Eight impenetrable particles of unequal masses

Point particles of masses 3, 3, 2, 4, 3, 2, 4 and 3 keep that order in a hard box of length 1. H = −Σ(1/mᵢ)∂ᵢ², and ψ vanishes at every contact, so this is a billiard in an 8-simplex. Bound its ground energy E, in units of π².

Bounds are rounded outwards (lower ones down, upper ones up). Percentages come from the printed bounds.

Equal masses m are free fermions with E = 204/m, and adding mass lowers E, so 51 ≤ E ≤ 102.

Let s₀, …, s₈ be the gaps. Their product φ is positive, and its local energy Hφ/φ, whose minimum is a lower bound (Barta), is 2/(3s₀s₁) + 2/(3s₁s₂) + 1/(s₂s₃) + 1/(2s₃s₄) + 2/(3s₄s₅) + 1/(s₅s₆) + 1/(2s₆s₇) + 2/(3s₇s₈). Apply AM–GM with the weights (8, 5, 8, 5, 6, 8, 4, 8)/52. The resulting monomial is least at s = (8, 13, 13, 13, 11, 14, 12, 12, 8)/104, so π²E ≥ 8×52³/(8¹⁶·11¹¹·12²⁴·13³⁹·14¹⁴·15⁵·16²⁰·18⁶·20⁵·24¹⁶)^(1/52), or E ≥ 44.22.

Dropping the kinetic energy of every (k + 1)-th particle turns it into a wall that may stand anywhere. A block between walls costs e/length², and by Hölder the blocks together cost at least (Σ∛e)³. Unequal blocks are triangles and tetrahedra, certified by finite elements. Their e and all cube roots are rounded down.

k | frozen particles | blocks' masses and e | cost
1 | 1, 3, 5, 7 | (3) 1/3; (4) 1/4; (2) 1/2; (3) 1/3 | (0.693 + 0.629 + 0.793 + 0.693)³ ≥ 22.14
1 | 2, 4, 6, 8 | (3) 1/3; (2) 1/2; (3) 1/3; (4) 1/4 | (0.693 + 0.793 + 0.693 + 0.629)³ ≥ 22.14
2 | 1, 4, 7 | (3, 2) 2.062; (3, 2) 2.062; (3) 1/3 | (1.272 + 1.272 + 0.693)³ ≥ 33.91
2 | 2, 5, 8 | (3) 1/3; (2, 4) 1.821; (2, 4) 1.821 | (0.693 + 1.221 + 1.221)³ ≥ 30.81
2 | 3, 6 | (3, 3) 5/3; (4, 3) 1.450; (4, 3) 1.450 | (1.185 + 1.131 + 1.131)³ ≥ 40.95
3 | 1, 5 | (3, 2, 4) 4.873; (2, 4, 3) 5.043 | (1.695 + 1.714)³ ≥ 39.61
3 | 2, 6 | (3) 1/3; (2, 4, 3) 5.043; (4, 3) 1.450 | (0.693 + 1.714 + 1.131)³ ≥ 44.28
3 | 3, 7 | (3, 3) 5/3; (4, 3, 2) 4.953; (3) 1/3 | (1.185 + 1.704 + 0.693)³ ≥ 45.95
3 | 4, 8 | (3, 3, 2) 5.427; (3, 2, 4) 4.873 | (1.757 + 1.695)³ ≥ 41.13

Each particle moves in k of its k + 1 rows, so E ≥ 22.14 + 22.14 ≥ 44.28, E ≥ (33.91 + 30.81 + 40.95)/2 ≥ 52.83 and E ≥ (39.61 + 44.28 + 45.95 + 41.13)/3 ≥ 56.99. From above, try Πsᵃ, with a power a for each gap.

gap | adjacent Σ1/m | a | Σ(1/m)/(2a − 1) | mean s
s₀ | 1/3 | 5/4 | 2/9 | 3.5/35 = 0.100
s₁ | 1/3 + 1/3 = 2/3 | 3/2 | 1/3 | 4/35 = 0.114
s₂ | 1/3 + 1/2 = 5/6 | 3/2 | 5/12 | 4/35 = 0.114
s₃ | 1/2 + 1/4 = 3/4 | 3/2 | 3/8 | 4/35 = 0.114
s₄ | 1/4 + 1/3 = 7/12 | 3/2 | 7/24 | 4/35 = 0.114
s₅ | 1/3 + 1/2 = 5/6 | 3/2 | 5/12 | 4/35 = 0.114
s₆ | 1/2 + 1/4 = 3/4 | 3/2 | 3/8 | 4/35 = 0.114
s₇ | 1/4 + 1/3 = 7/12 | 3/2 | 7/24 | 4/35 = 0.114
s₈ | 1/3 | 5/4 | 2/9 | 3.5/35 = 0.100

With Σ(2a + 1) = 35 and the fourth column's sum, Dirichlet's integral gives π²E ≤ 34×33×(53/18)/4. A polynomial factor improves on it:

degree | terms | E ≤ | excess over 56.99 | time
0 | 1 | 83.69 | 47% | 7 ms
1 | 9 | 82.42 | 45% | 7 ms
2 | 45 | 76.89 | 35% | 10 ms
3 | 165 | 75.31 | 32% | 50 ms

So 56.99 ≤ E ≤ 75.31, where the lower bound is that of k = 3. The last trial state has the mean gaps (0.091, 0.114, 0.123, 0.120, 0.111, 0.123, 0.119, 0.109, 0.090).